Contact wells on a network of wires

(a) A network has the vertices A, B, C, wires of lengths AB = 2, AC = 2 and BC = 1, and one infinite lead at C. A continuous ψ on it has the energy ∫ψ′² − Σgᵢψ(i)², with g = (2, 3/2, −1) at the vertices. Enclose the lowest energy E₀.
(b) As in (a), with g = (2, 2, −1).
(c) As in (a), with g = (2, 3, −1).

Bounds are rounded outwards (lower ones down, upper ones up). Gaps and percentages come from the rounded numbers as printed.

(a) At fixed values v on the wells, the least ∫(ψ′² + κ²ψ²) is κv·Mv. A stretch of length L adds coth κL to M's diagonal at both ends and −1/sinh κL between them, and a half-line adds 1. So E₀ ≥ −κ² exactly when κM − diag g ≥ 0, and as no off-diagonal entry is positive it is enough that κ(Mv)ᵢ ≥ gᵢvᵢ for one positive v. Rational e^κ makes M rational.

κ = ln(7/2) gives (coth, 1/sinh) = (53/45, 28/45) for L = 1 and (2417/2385, 392/2385) for L = 2. With v = (1, 1, 1),
  (90/53) ln(7/2) ≥ 2, as (Mv)₁ = 4834/2385 − 392/2385 − 392/2385 = 90/53
  (670/477) ln(7/2) ≥ 3/2, as (Mv)₂ = −392/2385 + 1742/795 − 28/45 = 670/477
  (1147/477) ln(7/2) ≥ −1, as (Mv)₃ = −392/2385 − 28/45 + 2537/795 = 1147/477
so E₀ ≥ −ln²(7/2) > −1.570.

κ = ln 3 gives (coth, 1/sinh) = (5/4, 3/4) for L = 1 and (41/40, 9/40) for L = 2. With v = (3, 2, 1),
  (219/40) ln 3 ≥ 6, as (Mv)₁ = 123/20 − 9/20 − 9/40 = 219/40
  (25/8) ln 3 ≥ 3, as (Mv)₂ = −27/40 + 91/20 − 3/4 = 25/8
  (11/10) ln 3 ≥ −1, as (Mv)₃ = −27/40 − 3/2 + 131/40 = 11/10
so E₀ ≥ −ln²3 > −1.207.

κ = ln(11/4) gives (coth, 1/sinh) = (137/105, 88/105) for L = 1 and (14897/14385, 3872/14385) for L = 2. Then v = (4, 2, 1) has Mv = (21512/2877, 5684/2055, 2817/4795), and κv·Mv = (86048/2877 + 11368/2055 + 2817/4795) ln(11/4) < 32 + 6 − 1 = Σgv². So E₀ ≤ −ln²(11/4) < −1.023.

So −1.207 ≤ E₀ ≤ −1.023, a gap of 17% of |E₀|. Numerically (uncertified) E₀ ≈ −1.0823. On the same scale the lower bounds −1.570 and −1.207 miss it by 45% and 12%, and the upper by 5.5%.

(b) κ = ln 4 gives (coth, 1/sinh) = (17/15, 8/15) for L = 1 and (257/255, 32/255) for L = 2. With v = (1, 1, 1),
  (30/17) ln 4 ≥ 2, as (Mv)₁ = 514/255 − 32/255 − 32/255 = 30/17
  (126/85) ln 4 ≥ 2, as (Mv)₂ = −32/255 + 182/85 − 8/15 = 126/85
  (211/85) ln 4 ≥ −1, as (Mv)₃ = −32/255 − 8/15 + 267/85 = 211/85
so E₀ ≥ −ln²4 > −1.9219.

κ = ln(10/3) gives (coth, 1/sinh) = (109/91, 60/91) for L = 1 and (10081/9919, 1800/9919) for L = 2. With v = (2, 2, 1),
  (34924/9919) ln(10/3) ≥ 4, as (Mv)₁ = 40324/9919 − 3600/9919 − 1800/9919 = 34924/9919
  (33784/9919) ln(10/3) ≥ 4, as (Mv)₂ = −3600/9919 + 43924/9919 − 60/91 = 33784/9919
  (15201/9919) ln(10/3) ≥ −1, as (Mv)₃ = −3600/9919 − 120/91 + 31881/9919 = 15201/9919
so E₀ ≥ −ln²(10/3) > −1.4496.

κ = ln 3 gives (coth, 1/sinh) = (5/4, 3/4) for L = 1 and (41/40, 9/40) for L = 2. Then v = (5, 4, 1) has Mv = (73/8, 289/40, −17/20), and κv·Mv = (365/8 + 289/10 − 17/20) ln 3 < 50 + 32 − 1 = Σgv². So E₀ ≤ −ln²3 < −1.2069.

So −1.4496 ≤ E₀ ≤ −1.2069, a gap of 20% of |E₀|. Numerically (uncertified) E₀ ≈ −1.20858. On the same scale the lower bounds −1.9219 and −1.4496 miss it by 59% and 20%, and the upper by 0.14%.

(c) κ = ln 7 gives (coth, 1/sinh) = (25/24, 7/24) for L = 1 and (1201/1200, 49/1200) for L = 2. With v = (1, 1, 1),
  (48/25) ln 7 ≥ 2, as (Mv)₁ = 1201/600 − 49/1200 − 49/1200 = 48/25
  (171/100) ln 7 ≥ 3, as (Mv)₂ = −49/1200 + 817/400 − 7/24 = 171/100
  (271/100) ln 7 ≥ −1, as (Mv)₃ = −49/1200 − 7/24 + 1217/400 = 271/100
so E₀ ≥ −ln²7 > −3.79.

κ = ln(9/2) gives (coth, 1/sinh) = (85/77, 36/77) for L = 1 and (6577/6545, 648/6545) for L = 2. With v = (1, 5, 1),
  (9266/6545) ln(9/2) ≥ 2, as (Mv)₁ = 13154/6545 − 648/1309 − 648/6545 = 9266/6545
  (65302/6545) ln(9/2) ≥ 15, as (Mv)₂ = −648/6545 + 13802/1309 − 36/77 = 65302/6545
  (4399/6545) ln(9/2) ≥ −1, as (Mv)₃ = −648/6545 − 180/77 + 20347/6545 = 4399/6545
so E₀ ≥ −ln²(9/2) > −2.27.

κ = ln 4 gives (coth, 1/sinh) = (17/15, 8/15) for L = 1 and (257/255, 32/255) for L = 2. Then v = (0, 1, 0) has Mv = (−32/255, 182/85, −8/15), and κv·Mv = (182/85) ln 4 < 3 = Σgv². So E₀ ≤ −ln²4 < −1.92.

So −2.27 ≤ E₀ ≤ −1.92, a gap of 16% of |E₀|. Numerically (uncertified) E₀ ≈ −2.177. On the same scale the lower bounds −3.79 and −2.27 miss it by 74% and 4.3%, and the upper by 12%.